Anderson's cluster bound for the four-state quantum Potts model on the infinite kagome lattice

Each site is bonded to its four nearest neighbours. Each site has one of four colours. A bond with equal colours has energy J, and each change of one site's colour has amplitude −h. Enclose the ground-state energy per site, e₀, for
  J = −4; h = 1

Bounds are rounded outwards (lower ones down, upper ones up). Percentages come from the rounded numbers as printed.

The lattice contains a star with four arms, with bonds 1–2, 1–3, 1–4, 1–5. Let K be the same model on this cluster, with J = −16; h = 4 on site 1 and 1 elsewhere. Its couplings total ΣJ = −64, Σh = 8, which is what H has for 8 sites, counting half of each bond at a site. The lattice's symmetries reach every site and every bond, so all copies of K add up to a multiple of H. Hence e₀ is at least K's lowest level divided by that number of sites.

No off-diagonal element is positive, so by Perron–Frobenius some ground state is nonnegative and has every symmetry. Up to the site permutations (2 3 4 5) and (2 3), and renaming the colours, the amplitudes (with their weights) are ψ₁ on AAAAA (4), ψ₂ on AAAAB (48), ψ₃ on AAABB (72), ψ₄ on AAABC (144), ψ₅ on AABBB (48), ψ₆ on AABBC (288), ψ₇ on AABCD (96), ψ₈ on ABBBB (12), ψ₉ on ABBBC (96), ψ₁₀ on ABBCC (72), ψ₁₁ on ABBCD (144). The weight w counts the configurations that share an amplitude. K is symmetric for the squared norm Σ wψ², and ⟨K⟩ = Σ wψ(Kψ)/Σ wψ². On the amplitudes, K acts as
  (Kψ)₁ = −64ψ₁ − 12ψ₂ − 12ψ₈
  (Kψ)₂ = −ψ₁ − 50ψ₂ − 3ψ₃ − 6ψ₄ − 4ψ₅ − 8ψ₉
  (Kψ)₃ = −2ψ₂ − 36ψ₃ − 4ψ₄ − 2ψ₅ − 4ψ₆ − 8ψ₁₀
  (Kψ)₄ = −2ψ₂ − 2ψ₃ − 34ψ₄ − 12ψ₆ − 2ψ₇ − 4ψ₁₁
  (Kψ)₅ = −4ψ₂ − 3ψ₃ − 16ψ₅ − 6ψ₆ − ψ₈ − 10ψ₉
  (Kψ)₆ = −ψ₃ − 6ψ₄ − ψ₅ − 23ψ₆ − 2ψ₇ − ψ₉ − ψ₁₀ − 5ψ₁₁
  (Kψ)₇ = −3ψ₄ − 6ψ₆ − 28ψ₇ − 3ψ₁₁
  (Kψ)₈ = −4ψ₁ − 4ψ₅ − 8ψ₈ − 8ψ₉
  (Kψ)₉ = −4ψ₂ − 5ψ₅ − 3ψ₆ − ψ₈ − 5ψ₉ − 3ψ₁₀ − 3ψ₁₁
  (Kψ)₁₀ = −8ψ₃ − 4ψ₆ − 4ψ₉ − 4ψ₁₀ − 4ψ₁₁
  (Kψ)₁₁ = −4ψ₄ − 10ψ₆ − 2ψ₇ − 2ψ₉ − 2ψ₁₀ − 4ψ₁₁
For any positive ψ, the lowest level is a weighted average of the entry-by-entry ratios Kψ/ψ, as the overlap of ψ with that nonnegative ground state shows. So the least ratio is a lower bound (Barta). ψ = (93, 8, 2, 2, 2, 1, 1, 7, 1, 1, 1) gives Kψ = (−6132, −527, −112, −106, −93, −48, −43, −444, −63, −32, −28), so e₀ ≥ (−2044/31)/8 = −511/62 ≥ −8.2420.

For an upper bound, give every site the unnormalized amplitudes (9, 1, 1, 1). Two colours agree with probability 547/588, and the operator that sums all changes of a site's colour has the mean 5/7. With 2 bonds per site, e₀ ≤ −8·(547/588) − 5/7 = −1199/147 ≤ −8.1564.

Hence −8.2420 ≤ e₀ ≤ −8.1564, a gap of 1.4% of the trial energy's depth below the spectrum's mean (at −2).